Weighted clusters for the spin-1/2 XY model on the frustrated bilayer honeycomb lattice, J = (1, 1, 1), Δ = 0

Spins 1/2 sit on the infinite frustrated bilayer honeycomb lattice. Its 2D cell has four sites (A1 to A4), and A4(−1,0) is A4 shifted by (−1,0) cells. Each cell's 14 bonds form three symmetry classes:
class 1, J₁ = 1: A1–A4, A1–A4(−1,0), A1–A4(0,−1), A2–A3, A2–A3(1,0), A2–A3(0,1) (in a layer, making separate nets)
class 2, J₂ = 1: A1–A3, A2–A4 (rungs, making dimers)
class 3, J₃ = 1: A1–A2, A1–A2(−1,0), A1–A2(0,−1), A3–A4, A3–A4(−1,0), A3–A4(0,−1) (diagonals between the layers, making separate nets)
H = Σ J (SˣᵢSˣⱼ + SʸᵢSʸⱼ + Δ SᶻᵢSᶻⱼ) counts each bond once, with Δ = 0 and ħ = 1. Bound the ground-state energy per site, e.

Bounds are rounded outwards (lower ones down, upper ones up). Gaps and percentages come from the printed numbers.

Let t₁, t₂, t₃ be the means of ⟨SˣSˣ + SʸSʸ⟩ over each class and z₁, z₂, z₃ those of ⟨SᶻSᶻ⟩ over each class. Then e = 1.5 t₁ + 0.5 t₂ + 1.5 t₃. One bond splits by its total Sᶻ, with levels −0.5, 0.5, 0. Term by term, e ≥ −(7/2) × 0.5 = −1.7500.

Any state bounds e from above. These repeat a unit along the given cell vectors, perhaps with commuting or disjoint gates on top, so that interval arithmetic can evaluate them on the infinite lattice.
optimized unit | repeated by | e ≤
four unentangled spins | (1,0) (0,1) | −0.625 + 10⁻⁶
four spins with 14 commuting gates exp(−iθSᶻSᶻ), one a bond, in local axes | (1,0) (0,1) | −0.6660
one 16-site cluster | (2,−2) (1,1) | −0.6562
one 12-site cluster joined by three 4-site gates | (1,1) (1,−2) | −0.6692

For Anderson's cluster bound, spread one cell's total couplings, 6 for t₁, 2 for t₂, 6 for t₃, 0 for z₁, 0 for z₂ and 0 for z₃, over the matching terms in a cluster, to make an operator W. Averaged over its symmetry copies, ⟨W⟩ = 4e in the ground state, so e ≥ λ/4 for its lowest eigenvalue λ. The weights can be tuned, and other terms added with weights that cancel over equivalent places, since neither changes that average. These are six of 45 clusters tried with tuned weights, each the best trade-off of bound and simplicity in its size range, except V, picked as a weaker contrast:
I, A1 with four of its seven neighbours: A1, A3, A4, A4(−1,0), A4(0,−1)
II, A1 with six of its seven neighbours: A1, A4, A4(−1,0), A4(0,−1), A2, A2(−1,0), A2(0,−1)
III, a triangle with six of its nine neighbours: A1, A2, A3, A2(−1,0), A2(0,−1), A3(1,0), A3(0,1), A1(1,0), A1(0,1)
IV, a tetrahedron with its eight neighbours: A1, A2, A3, A4, A1(1,0), A1(0,1), A2(−1,0), A2(0,−1), A3(1,0), A3(0,1), A4(−1,0), A4(0,−1)
V, A1 with its seven neighbours and four further sites: A1, A4, A3, A2, A4(−1,0), A4(0,−1), A2(−1,0), A2(0,−1), A1(−1,0), A1(0,−1), A3(−1,0), A3(0,−1)
VI, a triangle with its nine neighbours and two further sites: A1, A2, A3, A4, A2(−1,0), A2(0,−1), A4(−1,0), A4(0,−1), A3(1,0), A3(0,1), A1(1,0), A1(0,1), A3(−1,0), A3(0,−1)

The table has certified lower bounds on e, with the number of free weights in brackets. The gap is from a row's best bound to the best trial state's energy, relative to that energy's magnitude, 0.6692.
cluster | sites | bonds by class | equal weights | tuned weights | added pair terms | added four-site terms | gap | seconds
I | 5 | 3+1+3 | −0.8188 | none free | none free | none free | 22% | <0.1
II | 7 | 3+3+3 | −0.7357 | none free | −0.7357 (2) | −0.7357 (12) | 9.9% | 0.3
III | 9 | 5+3+5 | −0.7577 | −0.7275 (10) | −0.7174 (24) | not run | 7.2% | 0.9
IV | 12 | 10+6+10 | −0.7175 | −0.7068 (6) | −0.7065 (10) | not run | 5.6% | 2
V | 12 | 10+6+10 | −0.7347 | −0.7141 (14) | −0.7065 (26) | not run | 5.6% | 2
VI | 14 | 12+6+12 | −0.7264 | −0.7043 (30) | −0.6974 (76)* | not run | 4.2% | 54
A * marks a search that stopped early. On VI, tuned weights close 39% of the gap from −0.7264 and added pair terms 12%.

Number the sites of IV from 1 to 12. Each row's terms share its weight evenly.
for | terms | equal weight | mean in a ground state of that W | tuned weight
t₁ | 1–4, 2–3 | 1.2 | −0.249 | 4.2
t₁ | 1–11, 1–12, 2–9, 2–10, 3–7, 3–8, 4–5, 4–6 | 4.8 | −0.287 | 1.8
t₂ | 1–3, 2–4 | 2/3 | 0.239 | 1.2
t₂ | 5–9, 6–10, 7–11, 8–12 | 4/3 | 0.243 | 0.8
t₃ | 1–2, 3–4 | 1.2 | −0.249 | 4.2
t₃ | 1–7, 1–8, 2–5, 2–6, 3–11, 3–12, 4–9, 4–10 | 4.8 | −0.287 | 1.8
z₁ | 1–4, 2–3 | 0 | −0.023 | −2.2
z₁ | 1–11, 1–12, 2–9, 2–10, 3–7, 3–8, 4–5, 4–6 | 0 | −0.048 | 2.2
z₂ | 1–3, 2–4 | 0 | 0.011 | −0.5
z₂ | 5–9, 6–10, 7–11, 8–12 | 0 | 0.007 | 0.5
z₃ | 1–2, 3–4 | 0 | −0.023 | −2.2
z₃ | 1–7, 1–8, 2–5, 2–6, 3–11, 3–12, 4–9, 4–10 | 0 | −0.048 | 2.2
Equal weights let t₃ be −0.287 on 1–7 but −0.249 on the equivalent 1–2. Tuning gives these two terms the weights 0.23 and 2.1, and both means become −0.275 in a mixture of the tuned W's lowest states. For total Sᶻ = 0, 1, 2, 3, 4, W's lowest levels are −2.8272, −2.8166, −2.7798, −2.6190, −2.1771, and no other sector goes below the least of them. With these rounded weights, interval Cholesky factorization proves W ≥ −2.8272, so e ≥ −0.7068.

The best lower bound is the table's entry for VI with added pair terms, whose certificate isn't printed. So −0.6974 ≤ e ≤ −0.6692, which is 0.0442 to 0.0724 below the unentangled state's −0.625. Diagonalizing 16 sites with periods (2,−2) (1,1) gives an uncertified −0.6955.
uncertified mean | optimum of cluster VI | best trial state | difference × coefficient in e
t₁ | −0.2722 | −0.2620 | 0.0153
t₂ | 0.2391 | 0.2338 | −0.0027
t₃ | −0.2722 | −0.2620 | 0.0153
z₁ | −0.0344 | −0.0286 | 0.0000
z₂ | 0.0109 | 0.0162 | 0.0000
z₃ | −0.0344 | −0.0286 | 0.0000
The last column adds up to 0.0279, which differs from cluster VI's gap of 0.0282 owing to rounding.

Retuning cluster IV, without added terms, at other values of Δ gives these bounds, beside some of its uncertified means:
Δ | e ≥ | z₁ | z₂ | z₃
−0.6 | −0.6524 | −0.03 | 0.01 | −0.03
−0.4 | −0.6688 | −0.03 | 0.01 | −0.03
−0.2 | −0.6868 | −0.03 | 0.01 | −0.03
0.2 | −0.7294 | −0.04 | 0.01 | −0.04
0.4 | −0.7555 | −0.05 | 0.02 | −0.05
0.8 | −0.8247 | −0.08 | 0.05 | −0.08
Used as a trial state at another Δ, the original ground state has energy e + (1.5 z₁ + 0.5 z₂ + 1.5 z₃)(Δ), which can't be below that row's bound. Since e ≤ −0.6692, Δ = 0.8 gives 1.5 z₁ + 0.5 z₂ + 1.5 z₃ ≥ (−0.8247 + 0.6692)/0.8 ≥ −0.195 and Δ = −0.6 gives 1.5 z₁ + 0.5 z₂ + 1.5 z₃ ≤ (−0.6524 + 0.6692)/(−0.6) ≤ −0.028.